Bound states of a waveguide link with two leads

· · A · ·
· B C D ·
· · E F G
H I J · ↓
↓ · · · ·

A to J are unit squares. Each arrow continues its row or column to infinity. With hard walls, bound the eigenvalues λₙ of −∇² below the continuum.

Bounds are rounded outwards (lower ones down, upper ones up). Gaps and binding energies come from the printed numbers.

The leads are 1 wide, so the continuum's edge is π² = 9.869604. Hersch's method gives each shared border its own number p, and adds p∫ψ² over that border to the energy on one side and −p∫ψ² on the other, which changes nothing in total. Each piece then separates into intervals with these Robin coefficients at their ends (∞ at walls), and λ₁ is at least the lowest piece's level. The table gives each interval's two coefficients and its ground state, with rounded constants and coordinates measured within the piece, and adds up the exact levels, each rounded down.

piece | x ends: ground state | y ends: ground state | level ≥
A | (∞, ∞): sin(πx) | (−2.5, ∞): sinh(2.46(1−y)) | 9.86 − 6.08 = 3.78
B | (∞, −2.5): sinh(2.46x) | (∞, ∞): sin(πy) | −6.08 + 9.86 = 3.78
C | (2.5, 0.3): sin(1.31x + 0.48) | (0.3, 2.5): sin(1.31(1−y) + 0.48) | 1.72 + 1.72 = 3.44
D | (−0.3, ∞): sin(1.35(1−x)) | (−0.3, ∞): sin(1.35(1−y)) | 1.82 + 1.82 = 3.64
E | (∞, 0.3): sin(1.74x) | (1.6, −0.3): sin(0.752y + 0.44) | 3.03 + 0.56 = 3.59
F | (−0.3, 1.6): sin(0.752(1−x) + 0.44) | (∞, 0.3): sin(1.74y) | 0.56 + 3.03 = 3.59
G | (−1.6, ∞): sinh(1.43(1−x)) | (2.51, ∞): sin(2.38(1−y)) | −2.04 + 5.67 = 3.63
H | (∞, −1.6): sinh(1.43x) | (2.51, ∞): sin(2.38(1−y)) | −2.04 + 5.67 = 3.63
I | (1.6, −2.5): cosh(2.51x + 0.76) | (∞, ∞): sin(πy) | −6.29 + 9.86 = 3.57
J | (2.5, ∞): sin(2.38(1−x)) | (∞, −1.6): sinh(1.43y) | 5.66 − 2.04 = 3.62

The leads at G and H, with p = −2.51, have π² − 2.51² ≥ 3.56. So λ₁ ≥ 3.44.

Cutting off a lead 1.5 widths down with a Robin wall of coefficient κ leaves a tail that costs at least its threshold minus κ². So λₙ is at least the smaller of that and the cut region's n-th level, which finite elements bound by Lehmann–Goerisch. The same functions, with tails that decay at the rate κ, give upper bounds. Binding is the edge minus the upper bound.

n | κ | lower | upper | binding/edge | gap/binding
1 | 2.419 | 4.01318 | 4.01322 | 59.3% | 0.00068%
2 | 1.395 | 7.92045 | 7.92098 | 19.7% | 0.027%
3 | 1.074 | 8.71518 | 8.71532 | 11.7% | 0.012%
4 | 0.7013 | 9.37733 | 9.37750 | 4.99% | 0.035%

Neumann cuts at the arrows' tails leave level 5 at or above 9.8699, so exactly four levels lie below the edge. The maps give the trial probabilities in percent (uncertified), with the sign of ψ, or ± where both signs matter.

n = 1, with under 1% in the leads:
 ·  ·  1  ·  ·
 ·  1 31 19  ·
 ·  · 24 22  1
<1 <1  1  ·  ·

n = 2, with 2% in the leads:
  ·   ·  +7   ·   ·
  ·  +6 +37  ±3   ·
  ·   ·  ±5 −25 −11
 <1  −1  −3   ·   ·

n = 3, with 8% in the leads:
  ·   ·  <1   ·   ·
  ·  <1  ±1  −4   ·
  ·   · +16  −6  −8
+12 +18 +27   ·   ·

n = 4, with 32% in the leads:
  ·   ·  +1   ·   ·
  ·  <1  +3  +1   ·
  ·   ·  −9  ±3  +8
+32  +8  −3   ·   ·